Second-order bounds on the occupation of 2b₁ in ozone

Ozone, O₃, lies in the yz plane, with z pointing from O along the bisector of its two equal bonds. It has O–O′ = 1.25 Å and ∠O′OO′ = 118°. Ĥ is the Coulomb Hamiltonian of 16 electrons (8 more are frozen) in 11 orbitals: 2b₂² 4a₁² 5a₁² 3b₂² 1b₁² 4b₂² 6a₁² 1a₂² of Hartree–Fock (RHF) in cc-pVDZ, and the 3 virtual combinations closest to the STO-3G space. Its rounded integrals define a finite-basis problem, not the continuum one. Energies are in Eh, with totals counted from E(RHF) = −224.273 Eh. The Fock levels are 2b₂ −1.450 (73% on O′), 4a₁ −1.084 (61% on O′), 5a₁ −0.840 (52% on O′), 3b₂ −0.802 (73% on O′), 1b₁ −0.795 (61% on O), 4b₂ −0.559 (99% on O′), 6a₁ −0.542 (81% on O′), 1a₂ −0.483 (100% on O′), 2b₁ 0.005 (61% on O′), 7a₁ 0.425 (64% on O′) and 5b₂ 0.531 (55% on O′). Percentages are uncertified weights of orbitals on sets of like atoms and, below, of vectors in excitations i → a of the RHF determinant (only the largest are listed).

ψ is the lowest of 2351 ¹A₁ states (in C₂v), and A is the occupation of 2b₁, the number of electrons in that orbital. Operators are projected on these states. Enclose ⟨A⟩ in ψ with a width quadratic in the error of the trial states φ: configuration interaction truncated by excitation rank. A sharp floor under the second level may be used. Bounds are rounded outwards. Widths are taken from the printed bounds; other table entries, intermediate steps and diagnostics use unrounded values.

As exceptions, shares of the width and ratios quoted in the text come from the printed numbers. The bound s on the sine of φ's angle to ψ is rounded up.

The one-electron matrix of A has the rounded eigenvalues 0 (×10), 1. Filling the unrounded ones from either end with 8 pairs gives A₋ = 0 ≤ A ≤ A₊ = 2. The second ¹A₁ level (57% 6a₁² → 2b₁²), rounded down, is β = 0.015. A verified Cholesky factorization of Ĥ − β plus a rank-one term proves that only ψ lies below it (this step needs the whole matrix, and is not timed below). Let E and a be the means in φ, r = (Ĥ − E)φ, σ = ‖r‖ and f = (A − a)φ. By Temple and Eckart, the sine of φ's angle to ψ is at most s = σ/√(σ² + (β − E)²).

For x ⊥ φ, subtracting [Ĥ, |x⟩⟨φ| − |φ⟩⟨x|] from A leaves ⟨A⟩ unchanged since ψ is an eigenstate (the hypervirial theorem). In φ, the mean becomes a′ = a − 2⟨r, x⟩ and the spread ρ = ‖f − Kx‖, where K is Ĥ − E projected off φ. Splitting ψ along and across φ then puts ⟨A⟩ between a′ ∓ 2sρ + s²(A∓ − a′ ∓ 2σ‖x‖), and solving Kx ≈ f removes the term linear in s.

CISDTQ5 has E = −0.2058 and σ = 0.01875, so s = 0.01875/√(0.01875² + 0.2208²) ≈ 0.0847. It has a = 0.2293, ‖f‖ = 0.5936 and ⟨r, f⟩ = 0. On f, K has mean 0.87109 and root mean square 1.0500, so the best multiple is x = (0.87109/1.0500²) f = 0.790 f, with ρ = 0.5936×√(1 − (0.87109/1.0500)²) ≈ 0.331. With x minimizing ρ among m vectors f, Kf, …:
m | ms | ρ | ‖x‖ | a′ | 2sρ | lower | upper
0 | – | 0.594 | 0 | 0.2293 | 0.100 | 0.12 | 0.35
1 | 82 | 0.331 | 0.469 | 0.2293 | 0.0561 | 0.17 | 0.30
2 | 140 | 0.214 | 0.760 | 0.2298 | 0.0362 | 0.191 | 0.279
4 | 210 | 0.104 | 1.04 | 0.2294 | 0.0175 | 0.209 | 0.260
8 | 310 | 0.0192 | 1.18 | 0.2295 | 0.00326 | 0.224 | 0.246
16 | 470 | 0.00104 | 1.19 | 0.2295 | 0.000176 | 0.227 | 0.243
32 | 730 | 2.94×10⁻⁶ | 1.19 | 0.2295 | 4.98×10⁻⁷ | 0.227 | 0.243

At m = 16 the bounds are 0.2295 − 0.000176 − 0.00716×(0.229 + 0.045) and 0.2295 + 0.000176 + 0.00716×(1.771 + 0.045). The two terms in ρ are then 2.2% of the width, against 87% at m = 0. The last x is 68% 1a₂² → 2b₁², 10% 1b₁ → 2b₁ and 8.5% RHF, and its largest contributions to a′ − a are 2.4×10⁻⁵ (5a₁² 3b₂² 1a₂² → 2b₁² 7a₁² 5b₂²), 2.4×10⁻⁵ (2b₂ 5a₁² 3b₂ 1a₂² → 2b₁² 7a₁² 5b₂²) and 1.4×10⁻⁵ (5a₁ 3b₂² 6a₁ 1a₂² → 2b₁² 7a₁² 5b₂²).

Diagonalization gives 0.230, from which these errors are counted. Each row uses the first m within 15% of its best width (before clipping to A's range), and the last column divides its width by 0.230, the distance from RHF's 0 to the uncertified true 0.230 (A₋ or A₊ marks a bound no better than that):
φ | dimension | σ | s | error of a | of the last a′ | width at m = 0 | m used | lower | upper | relative width
RHF | 1 | 0.579 | 1.00 | −0.23 | −0.23 | 2.0 | 0 | A₋ | A₊ | 8.7
CISD | 94 | 0.238 | 0.773 | −0.083 | −0.024 | 2.0 | 4 | A₋ | 1.7 | 7.4
CISDT | 445 | 0.174 | 0.639 | −0.029 | −0.0078 | 1.7 | 8 | A₋ | 1.2 | 5.2
CISDTQ | 1269 | 0.0559 | 0.247 | −0.0039 | −0.00049 | 0.63 | 16 | 0.20 | 0.35 | 0.65
CISDTQ5 | 2031 | 0.0188 | 0.0847 | −0.00022 | −3.7×10⁻⁵ | 0.23 | 16 | 0.227 | 0.243 | 0.070

For RHF the commutator gains less than 15%. From CISD to CISDTQ5, s falls 9.1-fold, the plain width 8.7-fold and the corrected one 110-fold. The largest changes of occupation from RHF are 1b₁ −0.044, 1a₂ −0.182, 2b₁ +0.230, 7a₁ +0.060 and 5b₂ +0.052 (uncertified).

Changing O–O′ from 1.25 Å, with new orbitals, CISDTQ5 gives:
O–O′ | RHF | range | s | m | ρ | a′ | lower | upper
1.10 Å | 0 | [0, 2] | 0.029 | 16 | 0.00057 | 0.1331 | 0.1329 | 0.1348
1.50 Å | 0 | [0, 2] | 0.30 | 16 | 0.0039 | 0.53 | 0.46 | 0.68
1.70 Å | 0 | [0, 2] | 0.41 | 16 | 0.018 | 1.15 | 0.90 | 1.35
2.00 Å | 0 | [0, 2] | 0.74 | 8 | 0.30 | 1.4 | A₋ | A₊

So ⟨A⟩ rises at each step up to 1.70 Å.